Bounds from closed walks for the mass-imbalanced Hubbard model on a chain with four-rings and four sites per cell at n = 1

Spin-½ electrons move on an infinite one-dimensional lattice with sites A, B, C and D in each cell. Each cell's bonds, with the far end's cell offset in brackets, are of five types:
  α: A–C
  β: B–D
  γ: C–D
  δ: A–D(1), D–A(1)
  ζ: C–C(1)
Coordination numbers are 3 for A, 1 for B, and 4 for C and D.

  H = Σ_bonds [−t↑ T↑_ij − t↓ T↓_ij] + Σ_sites U d_i,

with T↑_ij = c†_i↑ c_j↑ + h.c., T↓_ij = c†_i↓ c_j↓ + h.c., n_i = n_i↑ + n_i↓ and d_i = n_i↑ n_i↓. Here t↑ = 1, t↓ = 0.5 and U = 1. There is n = 1 electron per site, with any magnetization, and e is the ground-state energy per site. What do closed walks prove about e and ⟨d⟩?

Bounds are rounded outwards (lower ones down, upper ones up). Gaps come from the printed bounds, as does the percentage after “at least”, which is rounded down.

The Langer–Mattis bound. The lattice is bipartite, so averaging over particle–hole conjugation makes every ⟨n_iσ⟩ = ½. Then b_iσ = (2n_i,−σ − 1)c_iσ has {b, b†} = 1 and ⟨{c, b†}⟩ = 0, so c and b obey Pauli's principle as two orbitals would. Since d = (c†b + b†c)/4 + n_σ/2, H is quadratic in them apart from U/4 per site, and a level ε of the spin-up hopping matrix gives the block [[ε, 1/6], [1/6, 0]] for spin up and 0.5 times that for spin down, with U shared in the ratio of the hoppings. Filling the negative levels gives
  e ≥ 0.25 − avg √(0.5625ε² + 0.0625),
where avg is the mean over that matrix's spectrum. The Fermi sea of the mean hopping in a staggered magnetic field ±Δ has ⟨d_i⟩ = ¼ − m_i², m_i being its staggered shift of ⟨n_i↑⟩. With |U|m² ≥ 2Δm − Δ²/|U|,
  e ≤ 0.25 + Δ² − avg √(0.5625ε² + Δ²).

At wave number k the levels solve ε⁴ + (2 cos k)ε³ − (5 + 2 cos 2k)ε² − (4 cos k + 2 cos 3k)ε + 1 = 0. Let w count the walks of j steps to each site. Then Σw², averaged over the start, is M_2j = avg ε^2j.
  From A, by j:
    1: 1 on D(−1), C, D(1). Σw² = 3.
    2: 3 on A; 2 on C(−1), C(1); 1 on A(−2), B(−1), D, B(1), A(2). Σw² = 22.
    3: 8 on C; 7 on D(−1), D(1); 3 on C(−2), A(−1), A(1), C(2); 1 on D(−3), B, D(3). Σw² = 201.
    4: 22 on A; 21 on C(−1), C(1); 15 on D; 11 on A(−2), A(2); 7 on B(−1), B(1); 6 on D(−2), D(2); 4 on C(−3), C(3); 1 on A(−4), B(−3), B(3), A(4). Σw² = 2039.
  From B, by j:
    1: 1 on D. Σw² = 1.
    2: 1 on A(−1), B, C, A(1). Σw² = 4.
    3: 4 on D; 2 on C(−1), C(1); 1 on D(−2), A, D(2). Σw² = 27.
    4: 9 on C; 7 on A(−1), A(1); 4 on B; 3 on C(−2), D(−1), D(1), C(2); 1 on A(−3), B(−2), B(2), A(3). Σw² = 235.
    5: 27 on D; 22 on C(−1), C(1); 15 on A; 12 on D(−2), D(2); 6 on A(−2), A(2); 4 on C(−3), C(3); 3 on B(−1), B(1); 1 on D(−4), D(4). Σw² = 2334.
  From C, by j:
    1: 1 on C(−1), A, D, C(1). Σw² = 4.
    2: 4 on C; 2 on A(−1), D(−1), A(1), D(1); 1 on C(−2), B, C(2). Σw² = 35.
    3: 9 on C(−1), D, C(1); 8 on A; 3 on A(−2), D(−2), A(2), D(2); 2 on B(−1), B(1); 1 on C(−3), C(3). Σw² = 353.
    4: 35 on C; 22 on D(−1), D(1); 21 on A(−1), A(1); 16 on C(−2), C(2); 9 on B; 4 on A(−3), D(−3), A(3), D(3); 3 on B(−2), B(2); 1 on C(−4), C(4). Σw² = 3752.
  From D, by j:
    1: 1 on A(−1), B, C, A(1). Σw² = 4.
    2: 4 on D; 2 on C(−1), C(1); 1 on D(−2), A, D(2). Σw² = 27.
    3: 9 on C; 7 on A(−1), A(1); 4 on B; 3 on C(−2), D(−1), D(1), C(2); 1 on A(−3), B(−2), B(2), A(3). Σw² = 235.
    4: 27 on D; 22 on C(−1), C(1); 15 on A; 12 on D(−2), D(2); 6 on A(−2), A(2); 4 on C(−3), C(3); 3 on B(−1), B(1); 1 on D(−4), D(4). Σw² = 2334.
Carried on to j = 6, this gives M_2 = (3 + 1 + 4 + 4)/4 = 3, M_4 = (22 + 4 + 35 + 27)/4 = 22, M_6 = (201 + 27 + 353 + 235)/4 = 204, M_8 = (2039 + 235 + 3752 + 2334)/4 = 2090, M_10 = 22513 and M_12 = 249328.

In x = ε², the square root has negative even derivatives and positive odd ones. So Gauss's quadrature overestimates its mean, and Radau's, with an extra node at x = 0, underestimates it.
  One Gauss node, at M_2: e ≥ 0.25 − √(0.5625 × 3 + 0.0625) ≥ −1.0729.
  One Radau node, at M_4/M_2 = 22/3 with weight M_2²/M_4 = 9/22, and Δ = 0.3: 0.25 + 0.09 − (13/22) × 0.3 − (9/22)√(0.5625 × 22/3 + 0.09) gives e ≤ −0.6771.
More nodes are zeros of the orthogonal polynomials P_(j+1) = εP_j − a_j P_(j−1), with a_j = 3, 13/3, 128/39, 2751/832, 154505/58688, ≈2.7256. Numbers marked ≈ are rounded from exact fractions, which the later steps use. An equation with ≈ has rounded coefficients, and the nodes solve the exact one. Each sum is of weight × square root, and its bound is certified from unrounded values.
  Gauss, to M_6: 13x² − 138x + 128 = 0 at 1.026870 and 9.588515; 0.769538 × 0.800071 + 0.230462 × 2.335817 ≈ 1.154002, so e ≥ −0.9041.
  Radau, to M_8, Δ = 0.26: 64x² − 891x + 2182 = 0 at 3.17136 and 10.75052; 0.42026 × 0.26000 + 0.42650 × 1.36069 + 0.15324 × 2.47281 ≈ 1.06854, so e ≤ −0.7509.
  Gauss, to M_10: 1834x³ − 30361x² + 113782x − 47540 = 0 at 0.47671, 4.83764 and 11.24018; 0.59956 × 0.57502 + 0.27908 × 1.66843 + 0.12136 × 2.52688 ≈ 1.11705, so e ≥ −0.8671.
  Radau, to M_12, Δ = 0.22: x³ − 19.28x² + 99.986x − 118.85 ≈ 0 at 1.69256, 6.12683 and 11.46076; 0.32860 × 0.22000 + 0.37821 × 1.00023 + 0.18755 × 1.86942 + 0.10564 × 2.54854 ≈ 1.07043, so e ≤ −0.7720.
Walks of 16 steps give −0.8584 ≤ e ≤ −0.7845, and of 24 steps give −0.8540 ≤ e ≤ −0.7945, and of 32 steps give −0.8526 ≤ e ≤ −0.7968, in <0.1 s. By Radau's rule the lower formula is at most −0.8515.

Anderson's bound instead spreads one cell of H − μN over equivalent terms of an operator h on the sites A0 C0 B1 C1 D1 A2, numbered from 1, and takes its lowest level over all particle numbers. Sites are named by position, so B1 is site B of cell 1. The best weights, at μ = 0.5, round to
  h = −0.5 T↓_12 − 0.5 T↓_35 − 0.5 T↓_45 − 0.71 T↓_15 − 0.29 T↓_56 − 0.5 T↓_24 − T↑_12 − T↑_35 − T↑_45 − 1.37 T↑_15 − 0.63 T↑_56 − T↑_24 + 1.12 d_1 − 0.12 d_6 + d_3 + 1.21 d_2 − 0.21 d_4 + d_5 − 0.56 n_1 + 0.06 n_6 − 0.5 n_3 − 0.6 n_2 + 0.1 n_4 − 0.5 n_5.
With 0, 1, 2, … electrons the lowest levels are about 0.00, −2.84, −4.29, −5.32, −5.75, −5.853, −5.853, −5.853, −5.76, −5.33, −4.29, −2.84, 0.00. The proved minimum gives e ≥ [−5.8533 + 0.5 × 4]/4 ≥ −0.9634. A separate certificate, not shown, has less rounded coefficients, and its own minimum over all particle numbers gives −0.9632.
Below, U varies, and the best bounds' gap is relative to |upper bound|.
U | Langer–Mattis | cluster | upper bound | gap
0.25 | −0.9942 | −1.1094 | −0.9784 | 1.6%
0.5 | −0.9416 | −1.0573 | −0.9171 | 2.7%
1 | −0.8526 | −0.9632 | −0.7968 | 7.0%
2 | −0.7181 | −0.8051 | −0.5949 | 21%
4 | −0.5412 | −0.5839 | −0.3723 | 45%
The cluster is better in no row. At large U the two formulas tend to −3.375/|U| and −1.6875/|U|.

At U = 1, a matrix-product state of bond dimension 100 improves the upper bound to −0.8148, so at least 32% of the gap between the two 32-step bounds lies on the upper side. Thus −0.8526 ≤ e ≤ −0.8148. The lower bound comes from walks of 32 steps, by a separate certificate that is not shown. Since e is concave in U with slope ⟨d⟩, the chord to U = 2 gives ⟨d⟩ ≥ (−0.7181 + 0.8148)/1 ≥ 0.096, and that to U = 0 gives ⟨d⟩ ≤ (−0.8148 + 1.0533)/1 ≤ 0.239. The bound −1.0533 at U = 0 is from the same Gauss rule. Uncertified, the 32-step lower bound's slope is 0.160, and the best trial state has 0.198.